# Decoupling the two spins with squares of Cholesky vectors: 4 electrons in 4 orbitals of the singlet [CH]N=CF

The singlet C₂H₂FN (SMILES [CH]N=CF, with its heavy atoms numbered from the left). Bond lengths in Å: C1–N 1.21; N–C3 1.26; C3–H6 1.07. We keep 4 electrons in 4 localized RHF/6-31G* orbitals, and freeze the other 26. Filled in the mean field: 1 = σ(C3–H6), 2 = π(N–C3). Empty: 3 = π*(C1–N–C3), 4 = σ*(C3–H6). The exchange integrals (pq|pq) listed below are rounded up, to keep the repulsion positive.

H = Σ h_pq E_pq + ½ Σ (pq|rs) (E_pq E_rs − δ_qr E_ps), where E_pq = a†_p↑ a_q↑ + a†_p↓ a_q↓. It is defined by these rounded integrals, in millihartree, with h_pq = h_qp and (pq|rs) = (qp|rs) = (rs|pq). Any others are zero.
h11 = −2238, h22 = −1789, h33 = −1340, h44 = −1262, h12 = 5, h14 = −166, h23 = −136, h24 = 1, h34 = 9
(11|11) = 721, (11|22) = 380, (11|33) = 389, (11|44) = 655, (22|22) = 521, (22|33) = 493, (22|44) = 372, (33|33) = 499, (33|44) = 380, (44|44) = 650
(12|12) = 19, (13|13) = 28, (14|14) = 157, (23|23) = 139, (24|24) = 13, (34|34) = 19
(11|12) = −1, (11|13) = 4, (11|14) = 22, (11|23) = 100, (11|24) = −1, (22|12) = −1, (22|13) = −4, (22|14) = 78, (22|23) = −42, (22|24) = 1, (33|12) = −3, (33|13) = −6, (33|14) = 84, (33|23) = −32, (33|24) = −1, (33|34) = −2, (44|13) = 3, (44|14) = −6, (44|23) = 91, (44|24) = −1
(12|13) = 22, (12|14) = −1, (12|23) = −3, (12|24) = 13, (12|34) = 16, (13|14) = −1, (13|23) = −1, (13|24) = 15, (13|34) = 20, (14|23) = 34, (14|24) = 1, (14|34) = 3, (23|24) = −2, (23|34) = −1, (24|34) = 14

Proved bounds are rounded outwards, and the gaps between them come from the printed numbers. Means, estimates and other approximate numbers below are rounded one at a time, so a list of them can miss its exact total in the last digit, and one that shows as zero may just be small. The bounds and gains that are used to compare choices come from unrounded coefficients, so a proof with rounded ones can differ from them. Choices that are combined are tuned again together, so their gains do not simply add.

The aim is to bound the lowest energy E of 4 electrons from below. Every level has a state with two electrons of each spin. One spin then has 6 states, against 36 for both together. So the plan is to pay for the repulsion between opposite spins with squares, and to solve what is left for each spin exactly.

## A trial state

H is small enough to diagonalize numerically, so we use the ground state and its energy to choose a short trial state, allowing up to seven configurations and 26 determinants in all. For an upper bound, mix these configurations, where |2200⟩ means a†_1↑ a†_1↓ a†_2↑ a†_2↓ acting on the vacuum, and so on:
φ1 = |2200⟩
φ2 = |2020⟩
φ3 = |0202⟩
φ4 = |↑↓↑↓⟩ − |↑↓↓↑⟩ − |↓↑↑↓⟩ + |↓↑↓↑⟩
φ5 = |0022⟩
The determinant |2200⟩ has the energy −2·2238 − 2·1789 + 721 + 521 + 4·380 − 2·19 = −5330. By the Slater–Condon rules, the lower triangle of ⟨φi|H + 5330|φj⟩ is
φ1: 0
φ2: 139, 894
φ3: 157, 0, 1861
φ4: −98, −4, −4, 4958
φ5: 0, 157, 139, −98, 2757
Take ψ = 100 φ1 − 15 φ2 − 8 φ3 + 2 φ4 + φ5. Then ⟨ψ|H + 5330|ψ⟩ = −371515 and ⟨ψ|ψ⟩ = 10306, so E ≤ −5330 − 371515/10306 ≤ −5366.0.

## The repulsion between the spins

For one spin, let δn1 be the occupation of orbital 1 less its value in φ1, let T12 = a†_1 a_2 + a†_2 a_1, and so on, and let X_pq be δn_p for p = q and T_pq for p < q. Then
H = −2002 + H↑ + H↓ + C, with C = Σ (pq|rs) X_pq↑ X_rs↓.
Here H↑ has all the terms that act only on up electrons, along with the mean field of the down electrons in φ1, and likewise H↓. Eliminate δn4, since the δn add up to zero, and factorize C by Cholesky's method, each time taking the largest remaining diagonal element among the T that excite φ1. With the vectors rounded, and their weights lowered to keep the rest positive,
C = 155 L1↑ L1↓ + 130 L2↑ L2↓ + 27 L3↑ L3↓ + 5 L4↑ L4↓ + C′
L1 = T14 + 0.18 δn1 + 0.54 δn2 + 0.57 δn3 − 0.01 T12 − 0.01 T13 + 0.22 T23 + 0.01 T24 + 0.02 T34
L2 = T23 + 0.02 δn1 − 1.15 δn2 − 1.08 δn3 − 0.02 T12 − 0.01 T13 − 0.02 T24 − 0.01 T34
L3 = T13 + 0.05 δn1 − 0.27 δn2 − 0.34 δn3 + 0.79 T12 + 0.02 T14 + 0.02 T23 + 0.54 T24 + 0.72 T34
L4 = T24 − 0.19 δn1 + 0.42 δn2 + 0.25 δn3 + 0.29 T12 + 0.08 T13 − 0.17 T14 − 0.01 T23 + 0.68 T34
Exact elimination shows that the matrix of C′ is positive too, so C′ is a sum of more such terms.

## The plain squares

The square (L↑ + L↓)² shows that L↑ L↓ ≥ −½ L↑² − ½ L↓². Using this for every term cancels the repulsion within each spin too, and leaves each spin the one-electron operator
F = −1832.5 − 498.5 δn1 − 333 δn2 + 81.5 δn3 + 372.5 δn4 + 2 T12 + T13 + 9.5 T14 − T23 + 2 T24 + 11.5 T34
Its lowest eigenvalue, rounded down and checked in exact arithmetic, gives Onsager's bound, E ≥ −2002 − 2·1832.7 = −5667.4, which is about 301.4 below the upper bound. In φ1, each T_ia from a filled to an empty orbital has ⟨T_ia²⟩ = 1, so these squares have the mean Σ (ia|ia) = 28 + 157 + 139 + 13 = 337.

## Squares that nearly vanish

Let A be the anti-Hermitian partner of L, with a†_i a_a − a†_a a_i in place of each such T_ia, and no other terms. Then L + A annihilates φ1. For any w > 0 and any y,
w |L↑ + y A↑ + L↓/4w|² = ½ L↑ L↓ + w |L↑ + y A↑|² + L↓²/16w,
where |B|² = B†B, and the same square with the spins exchanged pays for the other half. The plain square has w = ¼ and y = 0. With y near 1, a larger w lowers φ1 less, but lowers the state that L excites more. Suppose that L has the weight K, and that the state excited by its first T lies Δ above φ1 in F. If nothing else mattered, the best values would be w = √(Δ² + K²)/4K and y = Δ/√(Δ² + K²), and would raise the bound by K + Δ − √(Δ² + K²).

That estimate takes each vector alone, and ignores all other states and terms. The last column is what each really adds to those above it, with every w and y tuned (computed, not proved).

| vector | K | Δ | estimated w | estimated gain | computed gain |
| --- | --- | --- | --- | --- | --- |
| L1 | 155 | 871 | 1.4 | 141.3 | 144.2 |
| L2 | 130 | 414.5 | 0.8 | 110.1 | 99.6 |
| L3 | 27 | 580 | 5.4 | 26.4 | 32.0 |
| L4 | 5 | 705.5 | 35.3 | 5.0 | 5.6 |

Treat L1, L2, L3 and L4, and keep the plain squares for the rest. Each spin is then left with the matrix F − Σ K (w |L + y A|² + L²/16w − ½ L²). Rounding can spoil the best w and y, so for a proof we tune them three times, with different safety margins, and keep the best rounded set.
Tuning gives (w, y) = (1.08, 0.93) for L1, (w, y) = (0.62, 0.93) for L2, (w, y) = (1.42, 1.04) for L3 and (w, y) = (2.1, 1.11) for L4. With one spin's occupations written in a row, the diagonal elements of its matrix are then about
1100: −1692, 1010: −1660, 0110: −1484, 1001: −1307, 0101: −1501, 0011: −1616
Its lowest eigenvector has a weight of about 1.00 on the mean field, and its lowest eigenvalue is at least −1692. So E ≥ −2002 − 2·1692 = −5386.

The lower bound is at most 20.0 below the upper bound. Evaluating each nonnegative part in ψ shows where that slack lies.

| part | slack |
| --- | --- |
| the squares for L1 | 3.5 |
| the squares for L2 | 2.4 |
| the squares for L3 | 3.9 |
| the squares for L4 | 0.8 |
| the plain squares for the rest of C | 5.9 |
| each spin's matrix, above its lowest eigenvalue | 3.4 |
| rounding of the total and of the rows above | 0.1 |

We also tried measuring each X in the squares from a new centre, found by a numerical search. A proof with the new centres raises the bound by only about 0.4, so keep the simpler one.

## Result

So −5386.0 ≤ E ≤ −5366.0 is proved for this Hamiltonian. The window is 20.0 millihartree wide, against the 36 by which the upper bound lies below the mean-field determinant. Diagonalizing in floating point gives E ≈ −5366.6, which isn't part of the proof.

# The same method for one B–C σ bond and one C–H σ bond of methylborane with its C–B bond stretched to 2.35 Å

Methylborane (CH₅B, SMILES CB), with its C–B bond stretched from 1.56 to 2.35 Å. Bond lengths in Å: C–H3 1.09. We keep 4 electrons in 4 localized RHF/cc-pVDZ orbitals, and freeze the other 12. Filled in the mean field: 1 = σ(C–H3), 2 = σ(C–B). Empty: 3 = σ*(C–B), 4 = σ*(C–H3). The exchange integrals (pq|pq) listed below are rounded up, to keep the repulsion positive.

H = Σ h_pq E_pq + ½ Σ (pq|rs) (E_pq E_rs − δ_qr E_ps), where E_pq = a†_p↑ a_q↑ + a†_p↓ a_q↓. It is defined by these rounded integrals, in units of 5 millihartree, with h_pq = h_qp and (pq|rs) = (qp|rs) = (rs|pq). Any others are zero.
h11 = −406, h22 = −311, h33 = −246, h44 = −232, h12 = −19, h13 = −6, h14 = −26, h23 = −51, h24 = −8, h34 = −8
(11|11) = 139, (11|22) = 70, (11|33) = 70, (11|44) = 126, (22|22) = 95, (22|33) = 91, (22|44) = 71, (33|33) = 95, (33|44) = 71, (44|44) = 126
(12|12) = 4, (13|13) = 4, (14|14) = 31, (23|23) = 28, (24|24) = 4, (34|34) = 4
(11|12) = 2, (11|13) = −1, (11|23) = 24, (11|24) = 5, (11|34) = 1, (22|12) = 4, (22|13) = 4, (22|14) = 14, (22|23) = 7, (33|12) = 3, (33|13) = 3, (33|14) = 15, (33|23) = 3, (44|12) = 1, (44|13) = −1, (44|14) = −1, (44|23) = 25, (44|24) = 4
(12|13) = 3, (12|14) = 3, (12|23) = 2, (12|24) = 2, (12|34) = 2, (13|14) = 2, (13|24) = 2, (13|34) = 3, (14|23) = 9, (14|24) = −2, (14|34) = −2, (23|24) = 1, (23|34) = −1, (24|34) = 3

The aim is to bound the lowest energy E of 4 electrons from below. Every level has a state with two electrons of each spin. One spin then has 6 states, against 36 for both together.

## A trial state

H is small enough to diagonalize numerically, so we use the ground state and its energy to choose a short trial state, allowing up to seven configurations and 26 determinants in all. For an upper bound, mix these configurations, where |2↑↓0⟩ means a†_1↑ a†_1↓ a†_2↑ a†_3↓ acting on the vacuum, and so on:
φ1 = |2200⟩
φ2 = |2020⟩
φ3 = |0202⟩
φ4 = |↑↑↓↓⟩ − 2|↑↓↑↓⟩ + |↑↓↓↑⟩ + |↓↑↑↓⟩ − 2|↓↑↓↑⟩ + |↓↓↑↑⟩
φ5 = |0022⟩
φ6 = |2↑↓0⟩ − |2↓↑0⟩
φ7 = |20↑↓⟩ − |20↓↑⟩
The determinant |2200⟩ has the energy −2·406 − 2·311 + 139 + 95 + 4·70 − 2·4 = −928. By the Slater–Condon rules, the lower triangle of ⟨φi|H + 928|φj⟩ is
φ1: 0
φ2: 28, 130
φ3: 31, 0, 339
φ4: 54, 42, 42, 3090
φ5: 0, 31, 28, 54, 469
φ6: 2, −6, 0, 6, 0, 178
φ7: 2, −16, 0, 66, −4, −4, 418
Take ψ = 200 φ1 − 41 φ2 − 18 φ3 − 3 φ4 + 4 φ5 − 3 φ6 − 2 φ7. Then ⟨ψ|H + 928|ψ⟩ = −388058 and ⟨ψ|ψ⟩ = 42155, so E ≤ −928 − 388058/42155 ≤ −937.20.

## The repulsion between the spins

For one spin, let δn1 be the occupation of orbital 1 less its value in φ1, let T12 = a†_1 a_2 + a†_2 a_1, and so on, and let X_pq be δn_p for p = q and T_pq for p < q. Then
H = −374 + H↑ + H↓ + C, with C = Σ (pq|rs) X_pq↑ X_rs↓.
Eliminate δn4, since the δn add up to zero, and factorize C by Cholesky's method, each time taking the largest remaining diagonal element among the T that excite φ1. With the vectors rounded, and their weights lowered to keep the rest positive,
C = 30.7 L1↑ L1↓ + 25.1 L2↑ L2↓ + 3.8 L3↑ L3↓ + 2.6 L4↑ L4↓ + C′
L1 = T14 + 0.03 δn1 + 0.48 δn2 + 0.52 δn3 + 0.1 T12 + 0.06 T13 + 0.29 T23 − 0.06 T24 − 0.06 T34
L2 = T23 − 0.05 δn1 − 0.88 δn2 − 1.05 δn3 + 0.04 T12 − 0.02 T13 + 0.06 T24 − 0.02 T34
L3 = T13 − 0.02 δn1 + 0.95 δn2 + 0.65 δn3 + 0.73 T12 + 0.04 T14 − 0.01 T23 + 0.55 T24 + 0.8 T34
L4 = T24 + 0.44 δn1 − 1.43 δn2 − 1.06 δn3 + 0.23 T12 + 0.02 T13 − 0.09 T14 + 0.02 T23 + 0.47 T34
Exact elimination shows that the matrix of C′ is positive too, so C′ is a sum of more such terms.

## The plain squares

The square (L↑ + L↓)² shows that L↑ L↓ ≥ −½ L↑² − ½ L↓². Using this for every term cancels the repulsion within each spin too, and leaves each spin the one-electron operator
F = −310.5 − 77 δn1 − 46.5 δn2 + 10.5 δn3 + 79.5 δn4 − 9 T12 − T13 + 3 T23 − T24 − 7.5 T34
Its lowest eigenvalue, rounded down and checked in exact arithmetic, gives Onsager's bound, E ≥ −374 − 2·310.69 = −995.38, which is about 58.18 below the upper bound. In φ1, each T_ia from a filled to an empty orbital has ⟨T_ia²⟩ = 1, so these squares have the mean Σ (ia|ia) = 4 + 31 + 28 + 4 = 67.

## Squares that nearly vanish

The last column is what each really adds to those above it, with every w and y tuned (computed, not proved).

| vector | K | Δ | estimated w | estimated gain | computed gain |
| --- | --- | --- | --- | --- | --- |
| L1 | 30.7 | 156.5 | 1.3 | 27.72 | 28.04 |
| L2 | 25.1 | 57 | 0.6 | 19.82 | 15.69 |
| L3 | 3.8 | 87.5 | 5.8 | 3.72 | 4.59 |
| L4 | 2.6 | 126 | 12.1 | 2.57 | 1.50 |

Treat L1, L2, L3 and L4, and keep the plain squares for the rest.
Tuning gives (w, y) = (0.77, 0.92) for L1, (w, y) = (0.4, 0.83) for L2, (w, y) = (0.98, 1.15) for L3 and (w, y) = (1.43, 0.85) for L4. With one spin's occupations written in a row, the diagonal elements of its matrix are then about
1100: −285.1, 1010: −275.9, 0110: −251.1, 1001: −213.4, 0101: −222.8, 0011: −235.3
Its lowest eigenvector has a weight of about 0.89 on the mean field, and its lowest eigenvalue is at least −285.78. So E ≥ −374 − 2·285.78 = −945.56.

The lower bound is at most 8.36 below the upper bound.

| part | slack |
| --- | --- |
| the squares for L1 | 1.41 |
| the squares for L2 | 1.45 |
| the squares for L3 | 0.95 |
| the squares for L4 | 0.56 |
| the plain squares for the rest of C | 1.43 |
| each spin's matrix, above its lowest eigenvalue | 2.55 |
| rounding of the total and of the rows above | 0.01 |

## Recentring

Each spin can now move away from the mean field without paying for the repulsion between the two spins' displacements. To make it pay, measure each X from a new centre x. Then
C = Σ (pq|rs) [(X↑ − x)_pq (X↓ − x)_rs + x_pq (X↑ + X↓ − x)_rs].
Treat the first term as before, with the same A, and give each spin its own linear term and half of the constant. The best centres are the means of the X in the lowest state, or mixture of states, that results.

In the present eigenvector, the largest means are about 0.13 for T13, −0.11 for T14 and −0.60 for T23. A numerical search leads to the centres −0.01 for δn1, −0.09 for δn2, 0.09 for δn3, 0.01 for δn4, 0.03 for T12, 0.01 for T13, −0.02 for T23 and 0.01 for T24.
Tuning gives (w, y) = (0.82, 0.91) for L1, (w, y) = (0.44, 0.83) for L2, (w, y) = (1.05, 1.1) for L3 and (w, y) = (1.11, 0.97) for L4. With one spin's occupations written in a row, the diagonal elements of its matrix are then about
1100: −284.6, 1010: −277.7, 0110: −249.1, 1001: −211.7, 0101: −226.9, 0011: −240.7
Its lowest eigenvector has a weight of about 1.00 on the mean field, and its lowest eigenvalue is at least −284.77. So E ≥ −374 − 2·284.77 = −943.54.

The lower bound is at most 6.34 below the upper bound.

| part | slack |
| --- | --- |
| the squares for L1 | 1.34 |
| the squares for L2 | 1.03 |
| the squares for L3 | 0.85 |
| the squares for L4 | 0.45 |
| the plain squares for the rest of C | 1.44 |
| each spin's matrix, above its lowest eigenvalue | 1.23 |

## Result

So −943.54 ≤ E ≤ −937.20 is proved for this Hamiltonian. The window is 6.34 wide (about 32 millihartree), against the 9.2 by which the upper bound lies below the mean-field determinant. Diagonalizing in floating point gives E ≈ −937.43, which isn't part of the proof.